Two-dimensional H in a cavity of radius 0.4 and in an electric field of 40: a lower bound from the local energy, built term by term

An electron moves in the xz plane at distance r from a nucleus of charge 1 fixed at the origin. An electric field of 40 is parallel to z. A hard wall confines it to r ≤ 0.4. E is the ground-state energy. In atomic units
  H = −∇²/2 + V, with V = 40z − 1/r.
A large variational calculation gives E ≈ 7.9117 (computed). The task is to prove a lower bound without a basis set.

The configurations are |z| ≤ r with r ≤ 0.4. The lowest state is unique and has no nodes, so it is a function of r and z. With Δ = ∇²,
  |∇r|² = 1, |∇z|² = 1, ∇r·∇z = z/r, Δr = 1/r, Δz = 0.

The local energy of φ = exp(−S) is
  W = Hφ/φ = V + ΔS/2 − |∇S|²/2.
For any state ψ of this form, integration by parts gives ⟨ψ|H − W|ψ⟩ = ∫|∇ψ − ψ∇φ/φ|²/2 ≥ 0, so E ≥ inf W (Barta's inequality). Here S must be finite inside the region. It may have cusps, but no kink across a line, which would add a delta function to W. W is concave in the coefficients of S, so optimizing them is a convex problem with one constraint for each configuration, and only a few constraints are active. Adding a multiple of f to S changes W at the rate Δf/2 − ∇S·∇f. It can raise the best bound by at most its coefficient times the sum of these rates, weighted by the active constraints' Lagrange multipliers. Limits are for ε → 0⁺. Where W diverges, the constraint is that its leading coefficient is not negative, and the rates are those of that coefficient. The rates use the printed coefficients. Multipliers and optimized values are only computed. The multipliers add up to 1, apart from those where W diverges, and negligible ones are left out. “Proved” means that W ≥ the bound, with its denominators cleared, was verified rigorously for all configurations by Bernstein subdivision. Proved bounds are rounded down, and the gaps and their percentages come from the bounds and E as printed.

Start with S = αr + βz + γ ln(0.4 − r), for which
  W = (α − 2)/(2r) − β²/2 + 40z − γ/(2r(0.4 − r)) − γ/(2(0.4 − r)²) − (α − γ/(0.4 − r))²/2 − βz(α − γ/(0.4 − r))/r.
With γ = −0.998, β = 1.37 and α = 0.07, E ≥ 5 is proved, which leaves a gap of 2.9 to the computed E.
At the optimum, the active constraints are:
  (1) r = 0.174, z = −0.174 (along −z): multiplier 0.618
  (2) r = 0.089, z = 0.089 (along +z): multiplier 0.38
  (3) r = 0.39, z = 0.39 (along +z): multiplier 0.002
Constraint (1) lies on z = −r, where
  W = (α − 2)/(2r) − 40r − 5γ/(2r(2 − 5r)) − 25γ/(2(2 − 5r)²) − (α − β − 5γ/(2 − 5r))²/2.

Each new term comes from a scan of simple ones, with constants sized from the variational wave function. Every candidate in turn is added, with all the coefficients roughly optimized, and one is picked by how much of the gap it closes, with a penalty for a long Δf. The other candidates shown are sampled afterwards, favouring those that gain, but leaving out any that beat it or nearly tie. Pairs of the candidates shown are tried too, though some may be skipped. A pair is kept only if it looks clearly better than those tried that include the term picked and have no tiny coefficient. The search also tries dropping a term that it added earlier, or changing any constant in it. These tries are reported only when they are adopted.

Round 1. About 50 candidates are tried for a term δf, including these:
  f = r² − z², Δf = 2.
  f = ln(0.2 + r − z), Δf = 1/(r(0.2 + r − z)) − 2/(0.2 + r − z)² + 2z/(r(0.2 + r − z)²).
  f = ln(0.05 + r − z), Δf = 1/(r(0.05 + r − z)) − 2/(0.05 + r − z)² + 2z/(r(0.05 + r − z)²).
  f = r²/(0.5 + r), Δf = 4/(0.5 + r) − 5r/(0.5 + r)² + 2r²/(0.5 + r)³.
  f = r³, Δf = 9r.
With all the coefficients optimized again:
  f | rates at (1), (2), (3) | weighted sum | best δ | bound
  r² − z² | 1, 1, 1 | 1 | 1.1 | 5.52
  ln(0.2 + r − z) | −13, 28, 6.4 | 2.6 | 0.027 | 5.15
  ln(0.05 + r − z) | −21, 110, 26 | 29 | 0.0039 | 5.17
  r²/(0.5 + r) | 0.71, 1.5, −68 | 0.87 | 1.6 | 6.13
  r³ | 0.50, 0.29, −44 | 0.33 | 5.7 | 5.84
Keep r²/(0.5 + r), so that S = αr + βz + γ ln(0.4 − r) + δr²/(0.5 + r).
With δ = 1.6, γ = −0.95, β = 1.47 and α = −0.37, E ≥ 6.12 is proved, which leaves a gap of 1.8.
At the optimum, the active constraints are:
  (1) r = 0.195, z = −0.195 (along −z): multiplier 0.67
  (2) r = 0.05, z = 0.05 (along +z): multiplier 0.25
  (3) r = 0.343, z = 0.343 (along +z): multiplier 0.08
  (4) r = ε, z = ε (at the origin, along +z): εW → α/2 − 5γ/4 − 1, multiplier 0.93
Constraint (2) lies on z = r, where
  W = (α − 2)/(2r) + 40r + 2δ/(0.5 + r) − 5δr/(2(0.5 + r)²) + δr²/(0.5 + r)³ − 5γ/(2r(2 − 5r)) − 25γ/(2(2 − 5r)²) − (α + β + 2δr/(0.5 + r) − δr²/(0.5 + r)² − 5γ/(2 − 5r))²/2.

Round 2. About 45 candidates are tried for a term ηf, including these:
  f = r³z, Δf = 15rz.
  f = ln(0.05 + r − z).
  f = z²/(0.05 + r)², Δf = 2/(0.05 + r)² − 10z²/(r(0.05 + r)³) + 6z²/(0.05 + r)⁴.
  f = ln(0.05 + r), Δf = 1/(r(0.05 + r)) − 1/(0.05 + r)².
  f = 1/(0.2 + r − z), Δf = −1/(r(0.2 + r − z)²) + 4/(0.2 + r − z)³ − 4z/(r(0.2 + r − z)³).
With all the coefficients optimized again:
  f | rates at (1), (2), (3), (4) | weighted sum | best η | bound
  r³z | −0.18, 0.017, −2.2, 0 | −0.29 | −7.6 | 7.07
  ln(0.05 + r − z) | −21, 200, 29, 10 | 48 | 0.011 | 6.37
  z²/(0.05 + r)² | −23, −95, −18, 0 | −41 | −0.0062 | 6.31
  ln(0.05 + r) | −12.4, 9.08, −47.4, 10 | −0.53 | no gain (meaning under about 1% of what is left to gain)
  1/(0.2 + r − z) | 33, −250, −36, −13 | −55 | −0.0091 | 6.39
Keep r³z, so that S = αr + βz + γ ln(0.4 − r) + δr²/(0.5 + r) + ηr³z.
With η = −7.6, δ = 1.6, γ = −0.999, β = 1.265 and α = −0.49, E ≥ 7.03 is proved, which leaves a gap of 0.88.
At the optimum, the active constraints are:
  (1) r = 0.208, z = −0.139 (at 132° to +z): multiplier 0.617
  (2) r = 0.105, z = 0.105 (along +z): multiplier 0.38
  (3) r = 0.386, z = −0.386 (along −z): multiplier 0.003
  (4) r = ε, z = ε (at the origin, along +z): εW → α/2 − 5γ/4 − 1, multiplier 3.3

Round 3. About 45 candidates are tried for a term ζf, including these:
  f = r³.
  f = z³/(0.05 + r)², Δf = 6z/(0.05 + r)² − 14z³/(r(0.05 + r)³) + 6z³/(0.05 + r)⁴.
  f = z²/(0.05 + r)².
  f = z²/(0.05 + r), Δf = 2/(0.05 + r) − 5z²/(r(0.05 + r)²) + 2z²/(0.05 + r)³.
With all the coefficients optimized again:
  f | rates at (1), (2), (3), (4) | weighted sum | best ζ | bound
  r³ | 0.31, 0.32, −31, 0 | 0.22 | 1.2 | 7.22
  z³/(0.05 + r)² | −2.1, −5.1, 72, 0 | −3.0 | −0.0049 | 7.08
  z²/(0.05 + r)² | 1.2, −55, −39, 0 | −20 | −0.0014 | 7.09
  z²/(0.05 + r) | 0.14, −5.7, −72, 0 | −2.3 | no gain
Keep r³, so that S = αr + βz + γ ln(0.4 − r) + δr²/(0.5 + r) + ηr³z + ζr³.
With ζ = 1, η = −6, δ = 1.6, γ = −0.998, β = 1.31 and α = −0.481, E ≥ 7.19 is proved, which leaves a gap of 0.72.
At the optimum, the active constraints are:
  (1) r = 0.247, z = −0.143 (at 125° to +z): multiplier 0.5592
  (2) r = 0.05, z = 0.05 (along +z): multiplier 0.44
  (3) r = 0.391, z = −0.391 (along −z): multiplier 0.0008

Round 4. About 40 candidates are tried for a term κf, including these:
  f = z²/(0.05 + r)².
  f = r² − z².
  f = z², Δf = 2.
  f = z/(0.2 + r)², Δf = 6z/(0.2 + r)⁴ − 6z/(r(0.2 + r)³).
  f = ln(0.2 + r − z).
With all the coefficients optimized again:
  f | rates at (1), (2), (3) | weighted sum | best κ | bound
  z²/(0.05 + r)² | 4.0, −95, −57 | −40 | −0.0055 | 7.40
  r² − z² | −1.4, 1, 1 | −0.34 | −0.059 | 7.24
  z² | 0.15, 0.60, −87 | 0.28 | 0.062 | 7.24
  z/(0.2 + r)² | 2.6, −190, −99 | −82 | −0.010 | 7.73
  ln(0.2 + r − z) | −17, 50, −230 | 12 | 0.049 | 7.61
Keep z/(0.2 + r)², so that S = αr + βz + γ ln(0.4 − r) + δr²/(0.5 + r) + ηr³z + ζr³ + κz/(0.2 + r)².
With κ = −0.01, ζ = 2, η = −5.9, δ = 1.34, γ = −0.9898, β = 1.385 and α = −0.473, E ≥ 7.72 is proved, which leaves a gap of 0.19.

In all, S = −0.473r + 1.385z − 0.9898 ln(0.4 − r) + 1.34r²/(0.5 + r) − 5.9r³z + 2r³ − 0.01z/(0.2 + r)²
gives E ≥ 7.72. The gap is 6.6% of the first one. Optimized, all the terms give 7.726, and leaving out one that was added earlier would give:
  without r²/(0.5 + r): 6.90
  without r³z: 6.22
  without r³: 7.15